First hole band in a continuum model of twisted bilayer WS₂ at 2.5°

Take a moiré period of 7.3 nm and a mass of 0.4 mₑ, rounded so that a wave p = (h, j), in reciprocal vectors 60° apart, costs 94|p|² = 94(h² + hj + j²) meV. Summing over g = (1, 0), (−1, 1), (0, −1), and with illustrative couplings, one valley's holes see −10 Σ cos(g·r + 75°) in layer 1 and −10 Σ cos(g·r − 75°) in layer 2. Tunnelling out of layer 2 multiplies by −18 Σ exp(iq·r), over q = (−1/3, −1/3), (2/3, −1/3), (−1/3, 2/3). Bloch vector k has p = k + G + K in layer 1 and k + G − K in layer 2, with K = (1/3, 1/3). G is any reciprocal vector. With bands E₁(k) ≤ E₂(k) ≤ …, bound the first one's width W and the gap Δ = min E₂ − max E₁, and test whether the band is topological.

Bounds not marked as approximate are rounded outwards (lower ones down, upper ones up), scaled squared distances up and margins down. Percentages and bounds on W and Δ come from the printed numbers.

The potential is at least −21.3 and the tunnelling at most 54 in norm, so H ≥ 94|p|² − 75.3. Using that on the waves beyond a cutoff, in the Schur complement, gives a lower matrix to set against Ritz's. At Γ and ±K, combine each wave with its turns by 120°, which takes (1, 0) to (−1, 1), and by 240°, weighted by 1, ωᵐ and ω²ᵐ, with ω = exp(2πi/3). H conserves this rotation index m, and the waves with |p|² ≤ 1/3 give these small matrices:

k | m | layer: diagonal entry | size of coupling | lowest level ≤ | with more waves
Γ | 0 | 1: 94/3 − 10 cos 75° ≈ 28.75; 2: 94/3 − 10 cos 75° ≈ 28.75 | 36 | −7.2 | [−10.7, −10.6]
Γ | 1 | 1: 94/3 − 10 cos 195° ≈ 40.99; 2: 94/3 − 10 cos 195° ≈ 40.99 | 18 | 23.0 | [15.6, 15.7]
Γ | 2 | 1: 94/3 − 10 cos 315° ≈ 24.26; 2: 94/3 − 10 cos 315° ≈ 24.26 | 18 | 6.3 | [4.9, 5.0]
K | 0 | 1: 94/3 − 10 cos 75° ≈ 28.75; 2: 0 | 18√3 | −19.9 | [−23.3, −23.2]
K | 1 | 1: 94/3 − 10 cos 315° ≈ 24.26 | – | 24.3 | [15.7, 15.8]
K | 2 | 1: 94/3 − 10 cos 195° ≈ 40.99 | – | 41.0 | [27.4, 27.5]

Inversion with the layers swapped gives −K the levels of K, with the same m. In the whole zone |k| ≤ 1/√3, and one lower matrix serves for all levels below 17 if the omitted waves lie higher:

waves | omitted waves at least | upper − lower for E₁ and E₂ at the corners
24 | 94(√(13/3) − 1/√3)² − 75.3 ≈ 137 | up to about 0.29
42 | 94(√(19/3) − 1/√3)² − 75.3 ≈ 278 | up to about 0.0027

The symmetry k → −k, the rotations and a mirror with complex conjugation leave 1/12 of the zone, a triangle with corners Γ = (0, 0), M = (1/2, 0) and K = (1/3, 1/3). Cut it into cells, and let μ ≤ E₁ be the lower matrix's least eigenvalue. For any point c, μ − 94|k − c|² is concave in k, so its least value at the corners bounds the whole cell. With rounded entries, four triangles give E₁ ≥ −24.0:

corners | μ there | c | 94 × squared distance to c | least difference
Γ, M, (1/6, 1/6) | −10.7, −22.0, −19.1 | (0.37, 0) | 12.9, 1.6, 3.4 | −23.6
(1/6, 1/6), (1/3, 1/12), K | −19.1, −21.2, −23.3 | (0.33, 0.25) | 4.5, 2.6, 0.7 | −24.0
(1/3, 1/12), (5/12, 1/6), K | −21.2, −22.7, −23.3 | (0.33, 0.25) | 2.6, 0.7, 0.7 | −24.0
(1/3, 1/12), M, (5/12, 1/6) | −21.2, −22.0, −22.7 | (0.44, 0.11) | 1.5, 0.9, 0.3 | −23.0

From above, freeze each cell's lowest state at its centre. Its energy is convex in k, so the corners prove E₁ ≤ −7.4:

corners | frozen state's energy there
Γ, (1/4, 0), (1/12, 1/12) | −7.4, −16.0, −13.5
(1/12, 1/12), (1/4, 0), (1/6, 1/6) | −13.4, −16.6, −18.3
(1/6, 1/6), M, K | −17.8, −19.3, −21.5
(1/4, 0), M, (1/6, 1/6) | −17.2, −20.8, −17.2

E₂ is bounded from below like E₁, after adding to the lower matrix a large multiple of the projector on the centre's lowest state, which has rank one. Conversely, E₁ ≤ −23.273 at K, E₁ ≥ −10.675 at Γ and E₂ ≤ 4.940 at Γ, so Δ ≤ 15.615 and W ≥ 12.598. The slack is the distance to that, as a share of it. Now bisect the worst cell repeatedly, each half keeping its parent's bound if that is better. Here the corner values and distances aren't rounded.

triangles, at most | min E₁ ≥ | max E₁ ≤ | min E₂ ≥ | W ≤ | slack | time
4 | −23.9 | −7.4 | 2.9 | 16.5 | 31% | 89 ms
16 | −23.284 | −10.673 | 4.938 | 12.611 | 0.10% | 0.4 s

So 12.598 ≤ W ≤ 12.611 and 15.611 ≤ Δ ≤ 15.615 meV. The band is isolated, with Δ/W ≥ 1.2, and has m = 0, 0 and 0 at Γ, K and −K. Up to sign, their sum is the Chern number modulo 3, so that is a multiple of 3, perhaps zero.

As the bias (half of which is added to layer 1, and half taken from the last layer) varies from its 0 meV, these are the lowest state's m and the least margin by which it lies below the next:

bias | Γ | K | −K
0 | 0, by 15 | 0, by 38 | 0, by 38
5 | 0, by 15 | 0, by 42 | 0, by 36
15 | 0, by 14 | 0, by 48 | 0, by 30
40 | 0, by 11 | 0, by 64 | 0, by 19
80 | 0, by 6.2 | 0, by 78 | 0, by 9.9